Sum-rule bounds on the Van Vleck susceptibility of AsH₄⁺

AsH₄⁺ is a regular tetrahedron with twofold axes x, y and z. It has As–H = 1.50 Å. Ĥ is the Coulomb Hamiltonian of 8 electrons (28 more are frozen) in 8 orbitals: 4a₁² 4t₂⁶ of Hartree–Fock (RHF) in aug-cc-pVDZ, and the 4 virtual combinations spanning their coupled response to a magnetic field along z. Its rounded integrals define a finite-basis problem, not the continuum one. Energies are in Eh, with totals counted from E(RHF) = −2236.205 Eh. The Fock levels are 4a₁ −1.137 (67% on As), 4t₂ −0.795 (52% on H), v₁ 0.012, v₂ 0.119 and v₃ 0.581. Percentages are uncertified weights of orbitals on sets of like atoms and, below, of vectors in excitations i → a of the RHF determinant (only the largest are listed).

ψ is the lowest of 468 ¹A states (in D₂). An excited state n, at ω above it, has strength s = |⟨n|L_z|ψ⟩|², with the electrons' angular momentum taken about the centre of nuclear charge. Bound ξ_zz = ½Σs/ω in atomic units, from the sums m_k = Σsωᵏ, which are expectation values in ψ, and a sharp floor under ω. Bounds are rounded outwards. Widths are taken from the printed bounds; other table entries, intermediate steps and diagnostics use unrounded values.

L_z takes ψ into 432 excited ¹B₁ states, as 60% 4t₂ → v₁, 30% 4t₂ → v₂ and 8.9% 4a₁ → v₃. The lowest (95% 4t₂ → v₁) has ω ≥ Δ = 0.509. Both ψ and Δ come from an untimed diagonalization, and are then verified. The sums are m₀ = 4.99222, m₁ = 2.96679, m₂ = 2.03116 and m₃ = 1.73138. Putting every ω at Δ gives Unsöld's ξ_zz ≤ ½m₀/Δ = 2.4961/0.509 ≈ 4.91. The mean is a₁ = m₁/m₀ = 0.59428, so by convexity ξ_zz ≥ 2.4961/0.59428 ≈ 4.20. With the variance b₁² = m₂/m₀ − a₁² ≈ 0.05369, the worst case is a 2×2 matrix with elements a₁, b₁ and a* that has one level at Δ. That needs a* = 0.509 + 0.05369/(0.59428 − 0.509) ≈ 1.139, so ξ_zz ≤ 2.4961/(0.59428 − 0.05369/1.139) ≈ 4.57. From m₃ the true element is a₂ ≈ 1.362, and 2.4961/(0.59428 − 0.05369/1.362) ≈ 4.498 is a lower bound again. In general the sums through m_2k fix k Lanczos steps, and ξ_zz = ½m₀/(a₁ − b₁²/(a₂ − b₂²/…)). As the derivatives of 1/ω alternate in sign, this is too low when cut off after a_k (Gauss), and too high when closed by the a* that puts a pole at Δ (Radau):
k | a_k | b_k | a* | ξ_zz ≥ | ≤ | width/middle
1 | 0.5943 | 0.2317 | 1.139 | 4.20 | 4.57 | 8.4%
2 | 1.362 | 0.2548 | 0.7999 | 4.498 | 4.520 | 0.49%
3 | 1.468 | 0.7493 | 1.349 | 4.5094 | 4.5140 | 0.10%
4 | 1.656 | 0.6926 | 2.070 | 4.51281 | 4.51358 | 0.017%

The 4 steps take 1 ms. At k = 2, Gauss puts the rounded strengths 4.633 at 0.530 and 0.359 at 1.426, and Radau 4.028 at 0.509, 0.697 at 0.735 and 0.267 at 1.512. The uncertified spectrum's main lines are 3.79 at 0.510 (95% 4t₂ → v₁), 0.853 at 0.634 (93% 4t₂ → v₂) and 0.244 at 1.371 (57% 4a₁ → v₃). Radau's pole at Δ gives 88% of its bound, and the real level 82% of ξ_zz. The upper side has 27% of the unrounded slack.

For comparison, coupled Hartree–Fock with all electrons and all of aug-cc-pVDZ gives ξ_zz = 4.62 (uncertified). Adding the diamagnetic term −¼⟨Σ(x² + y²)⟩ = −11.10666 of all electrons to the last row puts the magnetizability along z, in this space and about this origin, in [−6.594, −6.593].

Changing As–H from 1.50 Å, with new orbitals:
As–H | Δ | m₀ | a₁ | b₁ | ξ_zz at k = 1 | at k = 4
1.30 Å | 0.578 | 4.446 | 0.6765 | 0.271 | [3.28, 3.58] | [3.54664, 3.54717]
1.80 Å | 0.419 | 5.644 | 0.4901 | 0.183 | [5.75, 6.24] | [6.1540, 6.1554]
2.00 Å | 0.366 | 6.063 | 0.4342 | 0.161 | [6.98, 7.59] | [7.4725, 7.4746]
2.40 Å | 0.271 | 6.976 | 0.3523 | 0.144 | [9.90, 11.15] | [10.9426, 10.9482]

So ξ_zz rises at each step from 1.30 Å to 2.40 Å.